The best order of 7 unequal line charges on a ring

7 classical particles move on a circle of radius 1: 1 of kind A (charge q = 1), 4 of kind B (charge q = 2), 1 of kind C (charge q = 3) and 1 of kind D (charge q = 6). A pair at chord distance r adds −qq′ ln r. Find the order in the ground state, and enclose its energy E₀.

Bounds, including the cost of other orders, are rounded outwards (lower ones down, upper ones up), and the closest rival's energy down and its slack up. Percentages come from the printed bounds.

Clusters first. Each pair is best off diametrically opposite, which gives AB 4 × (−1.3863), AC 1 × (−2.0794), AD 1 × (−4.1589), BB 6 × (−2.7726), BC 4 × (−4.1589), BD 4 × (−8.3178), CD 1 × (−12.4766). So E₀ ≥ −90.81. The sum of a triple's three such pair energies has the minimum (certified as below) ABB −4.499 (×6), ABC −6.301 (×4), ABD −11.994 (×4), ACD −16.254 (×1), BBB −6.592 (×4), BBC −8.859 (×6), BBD −16.152 (×6), BCD −20.587 (×4). Each pair lies in 5 triples, and dividing the total by 5 gives E₀ ≥ −75.05. The 35 clusters of 4, divided by 10, give −64.88. The 21 clusters of 5, divided by 10, give −57.58.

In a fixed cyclic order a pair's angle θ stays between 0 and 2π, and with r = 2 sin(θ/2) its energy has a second derivative of at least (1/4)qq′. Under shifts δ with Σqδ = 0, the pairs' Taylor terms ½ × (1/4)qq′(δ − δ′)² add up to (9/4)Σqδ², as Σq = 18. So trial angles with net torques G (per radian) bound their whole order by E ≥ E_trial − Σ (1/9)G²/q. Take ABBCBBD at 0, 34.3, 76.8, 127.5, 178.5, 222.1, 296.7 degrees. For each later particle, a row gives the distance, the pair energy and the torque on that particle, each calculated from the angles.
A₁ | 0.5897, 1.0561179, 3.2405 | 1.2423, −0.4339219, 1.2617 | 1.7937, −1.7529176, 0.7397 | 1.9998, −1.386123, 0.0131 | 1.8665, −1.2481672, −0.3849 | 1.0495, −0.2896428, −4.8669
B₂ | 0.7249, 1.2870183, 5.143 | 1.4531, −2.242399, 2.837 | 1.9032, −2.5741232, 0.646 | 1.9954, −2.7633151, −0.1363 | 1.5048, −4.9041578, −5.2526
B₃ | 0.8563, 0.9308538, 6.3322 | 1.551, −1.7555776, 1.6283 | 1.909, −2.5863221, 0.6248 | 1.88, −7.575143, −2.1779
C₄ | 0.861, 0.89781, 6.2896 | 1.4698, −2.3108772, 2.7683 | 1.9911, −12.3965868, 0.8508
B₅ | 0.7427, 1.1896602, 5.0004 | 1.7161, −6.4808598, 3.5909
B₆ | 1.212, −2.307033, 7.8761
particle | G | slack
A₁ | −0.0032 | 1.1×10⁻⁶
B₂ | 0.0034 | 6.4×10⁻⁷
B₃ | −0.0027 | 4.1×10⁻⁷
C₄ | 0.0002 | 1.5×10⁻⁹
B₅ | −0.0143 | 1.1×10⁻⁵
B₆ | −0.0038 | 8.0×10⁻⁷
D₇ | 0.0204 | 7.7×10⁻⁶
The rows' pair energies sum to −4.0546546 − 11.1969768 − 10.9861889 − 13.809654 − 5.2911996 − 2.307033. The minimum for ABBCBBD is therefore in [−47.645729, −47.645706].

trial for ABBCBBD | lower | upper | gap/(Σ_pairs qq′)
equal spacing | −51.0 | −45.3 | 4.4%
equilibrium rounded to 5° | −47.80 | −47.57 | 0.18%
equilibrium rounded to 1° | −47.6499 | −47.6430 | 0.0053%
equilibrium rounded to 0.1° | −47.645729 | −47.645706 | 1.8×10⁻⁵%
Here Σ_pairs qq′ = 131. Measured from the final upper bound, the cluster bounds leave 33%, 21%, 13% and 7.6%.

The closest rival, ABCBBBD, taken at 0, 34.6, 85.7, 136.4, 178.8, 222, 296.6, has the torques 0.0032, 0.0088, 0.0029, −0.0057, −0.0162, 0.0249, −0.0179, so it can't go below its energy less its slack, −47.64395 − 0.00007 = −47.64402. Certifying all 15 orders (up to rotation and reflection) at their equilibria, in interval arithmetic, took 0.02 s.
rank | order | spacings, each to the nearest degree | E, at least
1 | ABBCBBD | 34, 42, 51, 51, 44, 75, 63 | −47.645718
2 | ABCBBBD | 35, 51, 51, 42, 43, 75, 63 | −47.64397
3 | ABBBCBD | 34, 42, 42, 51, 52, 75, 63 | −47.6313
4 | ACBBBBD | 43, 51, 42, 42, 43, 75, 64 | −47.6283
5 | ABDBBBC | 34, 74, 75, 43, 42, 51, 41 | −47.6152
6 | ABBDBBC | 33, 43, 75, 75, 44, 51, 40 | −47.6102
7 | ABCBBDB | 33, 50, 51, 44, 75, 74, 33 | −47.6061
8 | ABBBDBC | 33, 42, 43, 75, 75, 52, 41 | −47.5951
9 | ABBCBDB | 32, 42, 51, 52, 75, 74, 33 | −47.5899
10 | ABBDBCB | 32, 43, 74, 75, 52, 50, 32 | −47.5831
11 | ABBBBCD | 34, 42, 42, 42, 52, 85, 63 | −47.5729
12 | ABBBBDC | 33, 42, 42, 43, 75, 85, 41 | −47.542
13 | ABBBCDB | 32, 42, 42, 52, 85, 74, 33 | −47.531
14 | ABBBDCB | 32, 42, 43, 75, 85, 51, 32 | −47.524
15 | ABBCDBB | 32, 42, 52, 85, 75, 43, 32 | −47.523
The first equilibrium's energy is at most −47.645717. So −47.645718 ≤ E₀ ≤ −47.645717, and the ground state is ABBCBBD. Any inequivalent order costs at least 0.0017 more, about 0.0013% of Σ_pairs qq′.